Bazley's matrices for the lowest ³Dᵉ state of Si¹²⁺

In the continuum, with a fixed nucleus, in units of 1/14 bohr and 196 hartree,
H = p₁²/2 + p₂²/2 − 1/r₁ − 1/r₂ + 1/(14r₁₂).
Bound E, the bottom of the spectrum with L = 2, S = 1 and even parity.

Final and intermediate bounds are rounded outwards (lower ones down, upper ones up), with their coefficients rounded in the safe direction. Gaps come from the printed bounds.

1. No repulsion. The lowest ³Dᵉ levels Eₖ are −5/9 (1s3d), −17/32 (1s4d), −13/25 (1s5d) and −37/72 (1s6d), with the continuum at −1/2, so E ≥ −0.555556. The radial functions, before normalizing, are
1s: e^(−r); 3d: r²e^(−r/3); 4d: (12r² − r³)e^(−r/4); 5d: (525r² − 70r³ + 2r⁴)e^(−r/5).

2. The matrix B of r₁₂. With x < y the two radii, r₁₂'s Legendre series contains (x²/(3y) + y)P₀ and (x⁴/(7y³) − x²/(3y))P₂. Call their direct and exchange radial integrals Dₖ and Xₖ. For example, the 1s cloud, spherically averaged, lies at a mean distance r + 1/r − (1/r + 1/2)e^(−2r) from a point at radius r.
B₁₁ = D₀ − X₂/5 ≈ 10.6121, with D₀ ≈ 10.6111, X₂ ≈ −0.0051
B₁₂ = D₀ − X₂/5 ≈ −3.35527, with D₀ ≈ −3.35599, X₂ ≈ −0.00359
B₂₂ = D₀ − X₂/5 ≈ 21.0630, with D₀ ≈ 21.0625, X₂ ≈ −0.0025
B₁₃ = D₀ − X₂/5 ≈ −1.31125, with D₀ ≈ −1.311774, X₂ ≈ −0.002631
B₂₃ = D₀ − X₂/5 ≈ −6.15616, with D₀ ≈ −6.15653, X₂ ≈ −0.00186
B₃₃ = D₀ − X₂/5 ≈ 34.5403, with D₀ ≈ 34.5400, X₂ ≈ −0.0014

3. Projecting the repulsion. On any span of these states, 1/(14r₁₂) ≥ B⁻¹/14 by Cauchy–Schwarz, while states outside it keep at least the next bare level. With 1s3d alone, B₁₁ ≤ 10.613 gives E ≥ min(−5/9 + 1/(14·10.613), −17/32) ≥ −0.548826.
For more states, let M = 14B + diag(1/(Eₖ − e)). By Sylvester's law of inertia, the projected operator has as many levels below e as there are Eₖ < e, less the number of M's negative pivots. Each M below comes from the rounded B, and its pivots have the same signs with the exact B.
With 1s4d added, at e = −0.548530, above one bare level, M ≈ [6.2319, −46.97378; −46.97378, 352.7524] has pivots 6.23, −1.32. So E ≥ −0.548530.
With 1s5d added, at e = −0.548441, above one bare level, M ≈ [8.0125, −46.97378, −18.35750; −46.97378, 353.0520, −86.18624; −18.35750, −86.18624, 518.7247] has pivots 8.01, 77.7, −6.97. So E ≥ −0.548441.
Likewise, at e = −0.527420, above two bare levels, M ≈ [113.0272, −46.97378, −18.35750; −46.97378, 33.7854, −86.18624; −18.35750, −86.18624, 618.3351] has pivots 113, 14.3, −1.71, so the second ³Dᵉ level is at least −0.527420.

4. A trial state. Couple the orbitals e^(−13r) (s) and r²e^(−4r) (d), which have ⟨p²⟩ = 169 and 16, and ⟨1/r⟩ = 13 and 4/3.
The first has the potential 1/r − (1/r + 13)e^(−26r), which over the second's radial density (131072r⁶/45)e^(−8r) gives F⁰ ≈ 4/3 − 0.000226 − 0.000519 ≈ 1.33259. Slater's other integral is G² ≈ 0.01093, and 1/r₁₂ gives F⁰ − G²/5 ≈ 1.33040.
Multiplying the exponents by t gives ⟨H⟩ ≤ 92.5t² − 14.23830t, whose minimum at t ≈ 0.07696 proves E ≤ −0.547916.

Result: −0.548441 ≤ E ≤ −0.547916. Relative to the trial energy's rise above step 1, 0.00764, the gaps are 11.9% (one state), 8.0% (two states) and 6.9% (three states). Removing the outer particle within this sector takes between 9.39 and 9.50 hartrees.

Second case. Bazley's matrices for the lowest ³Dᵉ state of Ar¹⁶⁺. With a fixed nucleus, in units of 1/18 bohr and 324 hartree,
H = p₁²/2 + p₂²/2 − 1/r₁ − 1/r₂ + 1/(18r₁₂).

1. No repulsion. As in the last case.

2. The matrix B of r₁₂. As in the last case.

3. Projecting the repulsion. On any span of these states, 1/(18r₁₂) ≥ B⁻¹/18 by Cauchy–Schwarz, while states outside it keep at least the next bare level. With 1s3d alone, B₁₁ ≤ 10.613 gives E ≥ min(−5/9 + 1/(18·10.613), −17/32) ≥ −0.550321.
For more states, let M = 18B + diag(1/(Eₖ − e)).
With 1s4d added, at e = −0.550079, above one bare level, M ≈ [8.4213, −60.39486; −60.39486, 432.2436] has pivots 8.42, −0.89. So E ≥ −0.550079.
With 1s5d added, at e = −0.550005, above one bare level, M ≈ [10.8557, −60.39486, −23.60250; −60.39486, 432.4531, −110.81088; −23.60250, −110.81088, 655.0532] has pivots 10.9, 96.5, −4.06. So E ≥ −0.550005.
Likewise, at e = −0.528275, above two bare levels, M ≈ [154.3617, −60.39486, −23.60250; −60.39486, 42.9995, −110.81088; −23.60250, −110.81088, 742.5713] has pivots 154, 19.4, −5.03, so the second ³Dᵉ level is at least −0.528275.

4. A trial state. Couple the orbitals e^(−16r) (s) and r²e^(−5r) (d), which have ⟨p²⟩ = 256 and 25, and ⟨1/r⟩ = 16 and 5/3.
The first has the potential 1/r − (1/r + 16)e^(−32r), which over the second's radial density (125000r⁶/9)e^(−10r) gives F⁰ ≈ 5/3 − 0.000304 − 0.000694 ≈ 1.66567. Slater's other integral is G² ≈ 0.01450, and 1/r₁₂ gives F⁰ − G²/5 ≈ 1.66277.
Multiplying the exponents by t gives ⟨H⟩ ≤ 140.5t² − 17.57429t, whose minimum at t ≈ 0.06254 proves E ≤ −0.549565.

Result: −0.550005 ≤ E ≤ −0.549565. Relative to the trial energy's rise above step 1, 0.005991, the gaps are 12.6% (one state), 8.6% (two states) and 7.3% (three states). Removing the outer particle within this sector takes between 16.05 and 16.21 hartrees.

Third case. Bazley's matrices for the lowest ³Dᵉ state of Fe²⁴⁺. With a fixed nucleus, in units of 1/26 bohr and 676 hartree,
H = p₁²/2 + p₂²/2 − 1/r₁ − 1/r₂ + 1/(26r₁₂).

1. No repulsion. As in the last case.

2. The matrix B of r₁₂. As in the last case.

3. Projecting the repulsion. On any span of these states, 1/(26r₁₂) ≥ B⁻¹/26 by Cauchy–Schwarz, while states outside it keep at least the next bare level. With 1s3d alone, B₁₁ ≤ 10.613 gives E ≥ min(−5/9 + 1/(26·10.613), −17/32) ≥ −0.551932.
For more states, let M = 26B + diag(1/(Eₖ − e)).
With 1s4d added, at e = −0.551756, above one bare level, M ≈ [12.7259, −87.23702; −87.23702, 596.4042] has pivots 12.7, −1.61. So E ≥ −0.551756.
With 1s5d added, at e = −0.551702, above one bare level, M ≈ [16.4140, −87.23702, −34.09250; −87.23702, 596.5330, −160.06016; −34.09250, −160.06016, 929.5916] has pivots 16.4, 133, −17.6. So E ≥ −0.551702.
Likewise, at e = −0.529193, above two bare levels, M ≈ [237.9820, −87.23702, −34.09250; −87.23702, 61.4931, −160.06016; −34.09250, −160.06016, 1006.8262] has pivots 238, 29.5, −6.92, so the second ³Dᵉ level is at least −0.529193.

4. A trial state. Couple the orbitals e^(−19r) (s) and r²e^(−6r) (d), which have ⟨p²⟩ = 361 and 36, and ⟨1/r⟩ = 19 and 2.
The first has the potential 1/r − (1/r + 19)e^(−38r), which over the second's radial density 49766.4r⁶e^(−12r) gives F⁰ ≈ 2 − 0.0003822 − 0.0008714 ≈ 1.998746. Slater's other integral is G² ≈ 0.018120, and 1/r₁₂ gives F⁰ − G²/5 ≈ 1.99512.
Multiplying the exponents by t gives ⟨H⟩ ≤ 198.5t² − 20.92326t, whose minimum at t ≈ 0.05270 proves E ≤ −0.551363.

Result: −0.551702 ≤ E ≤ −0.551363. Relative to the trial energy's rise above step 1, 0.004193, the gaps are 13.6% (one state), 9.4% (two states) and 8.1% (three states). Removing the outer particle within this sector takes between 34.72 and 34.96 hartrees.